A Peierls distortion of the t–J model on the sawtooth chain at n = 3/4

Spin-½ electrons move on an infinite one-dimensional lattice with sites A, B, C and D in each cell, and the operators c are projected so that no site is doubly occupied. Each cell's bonds, with the far end's cell offset in brackets, are of two types:
  α (base): A–C, C–A(1)
  β (teeth): A–B, B–C, C–D, D–A(1)
Coordination numbers are 4 for A and C, and 2 for B and D.

  H = Σ_bonds [−t T_ij + J(S_i·S_j − (1/4) n_i n_j)],

with T_ij = Σ_σ (c†_iσ c_jσ + h.c.), n_i = n_i↑ + n_i↓ and S_i the spin at i. Here t = 1 and J = 2. There are n = 3/4 electrons per site, or 3 per cell, and e is the ground-state energy per site. A static distortion multiplies t by 1 + u on A–B and B–C, and by 1 − u on C–D and D–A(1), at an elastic cost Ku² per site, with |u| ≤ 1. For which K does the minimum of Φ = e(u) + Ku² provably lie at u ≠ 0, and where?

Bounds on e, Φ and |u| are rounded outwards (lower ones down, upper ones up), and the limits on K down. Gaps come from the printed numbers.

Lower bounds come from Anderson's argument. In a symmetry-averaged state equivalent terms have equal means, so one cell of H − μ Σ n_i has the same mean as any cluster operator h with the same total coefficient for each type of term. That mean is at least the lowest level of h over all particle numbers. The equivalent sites are A ~ C and B ~ D. At u ≠ 0 only the symmetries that keep the distortion count, so some types split. The coefficients are optimized on the sites A0 B0 C0 D0 A1, and then on A0 B0 C0 D0 A1 B1 C1 D1 A2, there with T_ij and S_i·S_j allowed on further pairs, in 5 s a point. Sites are named by position, so B1 is site B of cell 1. Upper bounds are from matrix-product states of bond dimension up to 56. The gap between the two is given relative to the energy 1.1085 that the undistorted trial state gains over uncorrelated sites, filled at random. At u = 0 these have energy −0.4219.

At u = 0, with sites numbered from 1 as listed, the coefficients on five sites, at μ = −0.63, round to
  h = −2(T_13 + T_35)/2 − 0.27(T_12 + T_45)/2 − 3.73(T_23 + T_34)/2 + 4(S_1·S_3 + S_3·S_5)/2 + 1.02(S_1·S_2 + S_4·S_5)/2 + 6.98(S_2·S_3 + S_3·S_4)/2 − (n_1 n_3 + n_3 n_5)/2 + 0.14(n_1 n_2 + n_4 n_5)/2 − 2.14(n_2 n_3 + n_3 n_4)/2 + 0.1(n_1 + n_5)/2 + 1.16 n_3 + 1.26(n_2 + n_4)/2.
With 0, 1, 2, … electrons the lowest levels are about 0.00, −2.27, −4.25, −4.472, −4.475, −4.478. The proved minimum gives e ≥ [−4.4782 − 0.63 × 3]/4 ≥ −1.5921. A separate certificate, not shown, has less rounded coefficients, and its own minimum over all particle numbers gives −1.5913.

At u = 0.5, the coefficients on five sites, at μ = −0.69, round to
  h = −T_13 − T_35 − 0.67 T_12 − 2.33 T_23 − 0.93 T_34 − 0.07 T_45 + 2 S_1·S_3 + 2 S_3·S_5 + 0.18 S_1·S_2 + 3.82 S_2·S_3 + 3.3 S_3·S_4 + 0.7 S_4·S_5 − 0.5 n_1 n_3 − 0.5 n_3 n_5 − 1.62 n_1 n_2 + 0.62 n_2 n_3 − 1.15 n_3 n_4 + 0.15 n_4 n_5 + n_1 + 0.24 n_3 + 0.14 n_5 + 0.69 n_2 + 0.69 n_4.
The levels are about 0.00, −2.64, −4.46, −4.510, −4.512, −4.34. The proved minimum gives e ≥ [−4.5118 − 0.69 × 3]/4 ≥ −1.6455. A separate certificate with less rounded coefficients gives −1.6453.

The table's other lower bounds, including all those on 9 sites, come from separate certificates that are not shown. Unless stated otherwise, what follows uses the better lower bound in each row.
u | lower bound, 5 sites | lower bound, 9 sites | upper bound | gap
0 | −1.5913 | −1.5529 | −1.5304 | 2.0%
0.1 | −1.5929 | −1.5555 | – | –
0.2 | −1.5990 | −1.5633 | −1.5428 | 1.8%
0.3 | −1.6102 | −1.5760 | −1.5573 | 1.7%
0.4 | −1.6259 | −1.5933 | −1.5762 | 1.5%
0.5 | −1.6453 | −1.6147 | −1.5988 | 1.4%
0.6 | −1.6681 | −1.6395 | −1.6245 | 1.4%
0.8 | −1.7222 | −1.6970 | −1.6828 | 1.3%
1 | −1.7856 | −1.7621 | – | –

The lattice distorts if some trial state has Φ below the lower bound at u = 0:
  u = 0.2: −1.5428 is too high
  u = 0.3: (−1.5529 + 1.5573)/0.3² proves it for K < 0.048
  u = 0.4: (−1.5529 + 1.5762)/0.4² proves it for K < 0.145
  u = 0.5: (−1.5529 + 1.5988)/0.5² proves it for K < 0.183
  u = 0.6: (−1.5529 + 1.6245)/0.6² proves it for K < 0.198
  u = 0.8: (−1.5529 + 1.6828)/0.8² proves it for K < 0.202
So u ≠ 0 for every K < 0.202. The bound from five sites would reach K < 0.142. If the trial energy at u = 0 were exact, the limit would be 0.310.

A symmetry reverses u, and e is concave in u since H is linear in it. So between grid points e lies above the chords of the lower bounds. At K = 0.16 the best trial state has Φ ≤ −1.6828 + 0.16 × 0.8² ≤ −1.5804.
range of u | slope of the chord | Φ is at least | verdict
0 to 0.1 | −0.026 | −1.5540 | excluded
0.1 to 0.2 | −0.078 | −1.5569 | excluded
0.2 to 0.3 | −0.127 | −1.5616 | excluded
0.3 to 0.4 | −0.173 | −1.5677 | excluded
0.4 to 0.5 | −0.214 | −1.5747 | excluded
0.5 to 0.6 | −0.248 | −1.5819 | possible
0.6 to 0.8 | −0.2875 | −1.5946 | possible
0.8 to 1 | −0.3255 | −1.6021 | possible
Solving for the crossings, and rounding outwards, leaves 0.57 ≤ |u| ≤ 1.

At K = 0.11, u = 0.8 gives Φ ≤ −1.6124, which leaves 0.68 ≤ |u| ≤ 1. At K = 0.3, u = 0.2 gives Φ ≤ −1.5308, which leaves |u| ≤ 0.61. At K = 1, u = 0 gives Φ ≤ −1.5304, which leaves |u| ≤ 0.18.